Weighted cluster bounds for the extended Hubbard model on a chain with triangles, 7-rings and four sites per cell at n = 1

Spin-½ electrons move on an infinite one-dimensional lattice with sites A, B, C and D in each cell. Each cell's bonds, with the far end's cell offset in brackets, are of four types:
  α: B–C, C–D
  β: B–D
  γ: A–B(1), D–A(1)
  δ: B–D(1)
Coordination numbers are 2 for A and C, and 4 for B and D.

  H = Σ_bonds [−t T_ij + V q_i q_j] + Σ_sites (U/2) q_i²,

with T_ij = Σ_σ (c†_iσ c_jσ + h.c.) and q_i = n_i − 1. Here t = 1, V = 1 and U = 2. There is n = 1 electron per site, and e is the ground-state energy per site. How well do clusters of 2 to 8 sites bound e from below?

Bounds are rounded outwards (lower ones down, upper ones up), and levels are rounded down unless marked “about”. Unless stated otherwise, gaps and percentages come from the printed numbers.

Single bonds. Sharing each site's terms equally among its bonds writes H as a sum of two-site operators h.
  α, 2 per cell (1 = B, 2 = C): h = −T_12 + q_1 q_2 + 0.25 q_1² + 0.5 q_2². With N = 0 to 4 electrons the lowest levels are 1.75, 0.375 − 0.125√65 ≥ −0.6328, −0.125 − 0.125√257 ≥ −2.1290, 0.375 − 0.125√65 ≥ −0.6328 and 1.75.
  β, 1 per cell (1 = B, 2 = D): h = −T_12 + q_1 q_2 + 0.25(q_1² + q_2²). The levels are 1.5, −0.75, −0.25 − 0.25√65 ≥ −2.2656, −0.75 and 1.5.
  γ, 2 per cell (1 = A, 2 = B): h = −T_12 + q_1 q_2 + 0.5 q_1² + 0.25 q_2². The levels are 1.75, 0.375 − 0.125√65 ≥ −0.6328, −0.125 − 0.125√257 ≥ −2.1290, 0.375 − 0.125√65 ≥ −0.6328 and 1.75.
  δ, 1 per cell (1 = B, 2 = D): the same h as β.
The minima add, so e ≥ [2 × (−2.129) − 2.2656 + 2 × (−2.129) − 2.2656]/4 = −3.2618.

Upper bounds come from trial states. Uncorrelated sites, filled at random so as to minimize just the on-site terms, have energy 0. A Hartree–Fock state with no appreciable local spins and about equal densities on equivalent sites gives e ≤ −1.1615. Matrix-product states of bond dimension 16, 40 and 100 give e ≤ −1.0352, −1.1081 and −1.1700. A gap is the distance from a lower bound to −1.1700, relative to the energy 1.1700 gained over the uncorrelated sites.

Anderson's clusters. Averaging a ground state over the lattice's symmetries keeps its energy and gives equivalent terms equal means. The equivalent sites are B ~ D. So if a cluster operator h has the same total coefficient, for each type of term, as one cell of H − μ Σ q_i, then 4e = ⟨h⟩, which is at least the lowest level λ of h over all sectors of particle number and Sᶻ. Each bound has its own best μ, and a cluster's means refer to a mixture of the lowest states of h with the right density. Several clusters (I, II, …) may share h, and then their λ add. In equal sharing, each of them counts once for every symmetric copy that it has per cell. The table gives the lower bound on e when each total is shared equally, and when the shares are optimized. Sites are named by position, so B1 is site B of cell 1.
row | sites | shape | bonds | largest sector | equal weights | optimized | gap | seconds
(a) | B0 C0 D0; A0 B1 D2 | triangle; path | 2α 1β; 1γ 1δ | 9 | −1.9192 | −1.8197 | 56% | 0.2
(b) | A0 B1 C1 D1; B0 C0 D0 D1 | triangle, one dangling site; triangle, one dangling site | 2α 1β 1γ; 2α 1β 1δ | 36 | −2.1085 | −1.7674 | 51% | 0.3
(c) | A0 B0 B1 C1 D1 | triangle, two dangling sites | 2α 1β 1γ 1δ | 100 | −1.7862 | −1.7559 | 50% | 0.2
(d) | A0 B1 C1 D1 D2 | triangle, two dangling sites | 2α 1β 1γ 1δ | 100 | −1.6647 | −1.3678 | 17% | 0.2
(e) | A0 B0 C0 D0 B1 D1 | triangle, three dangling sites | 2α 2β 1γ 1δ | 400 | −2.1474 | −2.0150 | 72% | 0.5
(f) | B0 B1 C1 D1 A2 B3 | triangle, three dangling sites | 2α 1β 2γ 1δ | 400 | −1.6692 | −1.3431 | 15% | 0.8
(g) | A0 B0 C0 D0 B1 C1 D1 | two triangles, one dangling site | 4α 2β 1γ 1δ | 1225 | −1.9020 | −1.7264 | 48% | 2
(h) | A0 B0 B1 C1 D1 A2 D2 | triangle, four dangling sites | 2α 1β 2γ 2δ | 1225 | −1.4291 | −1.3323 | 14% | 0.7
(i) | A0 B0 C0 D0 A1 B1 C1 D1 | two triangles, two dangling sites | 4α 2β 2γ 1δ | 4900 | −1.7422 | −1.7245 | 47% | 7
(j) | A0 B1 C1 D1 B2 C2 D2 A3 | two triangles, two dangling sites | 4α 2β 2γ 1δ | 4900 | −1.6138 | −1.3497 | 15% | 7
With equal weights (b), (e), (f), (g), (i) and (j) each lose to some smaller cluster. Optimized, (d) with 5 sites beats every equal-weight row. At equal size, optimized (h) beats (g) despite having fewer bonds.

Number the sites as listed, from 1. Row (a) has bonds α 12 23, β 13 in I and γ 12, δ 23 in II. Its optimized weights, at μ = 0.28, round to
  h on I = −2(T_12 + T_23)/2 − T_13 + 0.72(q_1² + q_3²)/2 + q_2² + 2(q_1 q_2 + q_2 q_3)/2 + q_1 q_3 − 1.09(q_1 + q_3)/2 − 0.28 q_2.
  h on II = −2 T_12 − T_23 + q_1² + 1.17 q_2² + 0.11 q_3² + 2 q_1 q_2 + q_2 q_3 − 0.28 q_1 + 0.34 q_2 + 0.19 q_3.
With 0, 1, 2, … electrons the lowest levels are about 6.09, 1.05, −2.929, −2.929, −2.07, −0.12, 3.35 on I; 5.03, −0.67, −4.355, −4.350, −4.345, −0.43, 5.53 on II. The proved minima give e ≥ [−2.9295 − 4.3550]/4 ≥ −1.8212. A separate certificate, not shown, has less rounded coefficients, and its own minima over all particle numbers give −1.8197.

Row (d) has bonds α 23 34, β 24, γ 12, δ 25. Its optimized weights, at μ = 0.01, round to
  h = −1.88 T_23 − 0.12 T_34 − T_24 − 2 T_12 − T_25 + q_1² + 1.76 q_2² + 0.1 q_4² + 0.14 q_5² + q_3² + 1.24 q_2 q_3 + 0.76 q_3 q_4 + q_2 q_4 + 2 q_1 q_2 + q_2 q_5 − 0.01 q_1 − 0.01 q_2 − 0.03 q_4 + 0.02 q_5 − 0.01 q_3.
The levels are about 10.04, 1.40, −4.70, −5.438, −5.472, −5.472, −5.468, −5.471, −4.68, 1.36, 9.96. The proved minimum gives e ≥ −5.4721/4 ≥ −1.3681. A separate certificate with less rounded coefficients gives −1.3678.

Row (f) has bonds α 23 34, β 24, γ 45 56, δ 14. Its optimized weights, at μ = 0.11, round to
  h = −0.18 T_23 − 1.82 T_34 − T_24 − 1.82 T_45 − 0.18 T_56 − T_14 + q_5² + 0.11 q_1² + 0.15 q_2² + 1.63 q_4² + 0.11 q_6² + q_3² + 0.71 q_2 q_3 + 1.29 q_3 q_4 + q_2 q_4 + 1.58 q_4 q_5 + 0.42 q_5 q_6 + q_1 q_4 − 0.11 q_5 + 0.1 q_1 − 0.1 q_2 − 0.2 q_4 − 0.02 q_6 − 0.11 q_3.
The levels are about 10.44, 2.15, −3.84, −4.88, −5.30, −5.373, −5.373, −5.372, −5.19, −4.83, −3.97, 1.65, 9.56. The proved minimum gives e ≥ −5.3726/4 ≥ −1.3432. A separate certificate with less rounded coefficients gives −1.3431.

Row (h) has bonds α 34 45, β 35, γ 13 56, δ 25 37. In its certificate, at μ = 0.23, h is the sum over rows of the coefficient times the average of the operators.
operators | equal share | mean at equal shares (uncertified) | optimized coefficient, rounded
q_i² on B and D, total 2:
  q_2², q_7² | 1/2 | 0.07 | 0.07
  q_3², q_5² | 1/2 | 0.52 | 1.93
q_i on B and D, total −0.46:
  q_2, q_7 | 1/2 | 0.01 | 0.05
  q_3, q_5 | 1/2 | −0.06 | −0.51
The terms that leave no choice add −2(T_34 + T_45)/2 − T_35 − 2(T_13 + T_56)/2 − (T_25 + T_37)/2 + (q_1² + q_6²)/2 + q_4² + 2(q_3 q_4 + q_4 q_5)/2 + q_3 q_5 + 2(q_1 q_3 + q_5 q_6)/2 + (q_2 q_5 + q_3 q_7)/2 − 0.23(q_1 + q_6)/2 − 0.23 q_4.
The levels are about 10.92, 4.36, −0.98, −3.32, −4.95, −5.300, −5.325, −5.331, −5.322, −5.325, −5.338, −3.40, −0.70, 3.58, 9.08. The proved minimum gives e ≥ −5.3382/4 ≥ −1.3346. A separate certificate with less rounded coefficients gives −1.3323. Equal weights let ⟨q_3²⟩ exceed ⟨q_2²⟩ by 0.45, and the optimum brings both to about 0.49.

Reweighting (h) gains 0.0968, or 37% of its gap at equal weights. By the unrounded bounds of separate runs, reweighting only q_i² gives 95% of that gain and only q_i gives 3%.

The gap 0.1623 of (h) splits among the terms of H by the difference of their uncertified means:
term | coefficient per site | mean in the bound | in the best trial state | part of the gap
T_ij on α bonds | −0.5 | 0.930 | 1.149 | −0.110
T_ij on β bonds | −0.25 | 0.556 | 0.678 | −0.031
T_ij on γ bonds | −0.5 | 1.464 | 1.098 | 0.183
T_ij on δ bonds | −0.25 | 0.657 | 0.485 | 0.043
q_i² on A | 0.25 | 0.428 | 0.473 | 0.011
q_i² on B and D | 0.5 | 0.488 | 0.480 | −0.004
q_i² on C | 0.25 | 0.317 | 0.419 | 0.026
q_i q_j on α bonds | 0.5 | −0.120 | −0.167 | −0.024
q_i q_j on β bonds | 0.25 | −0.087 | −0.068 | 0.005
q_i q_j on γ bonds | 0.5 | −0.295 | −0.202 | 0.047
q_i q_j on δ bonds | 0.25 | −0.134 | −0.070 | 0.016

Result: −1.3323 ≤ e ≤ −1.1700, a gap of 14%. The lower bound comes from the separate certificate for row (h).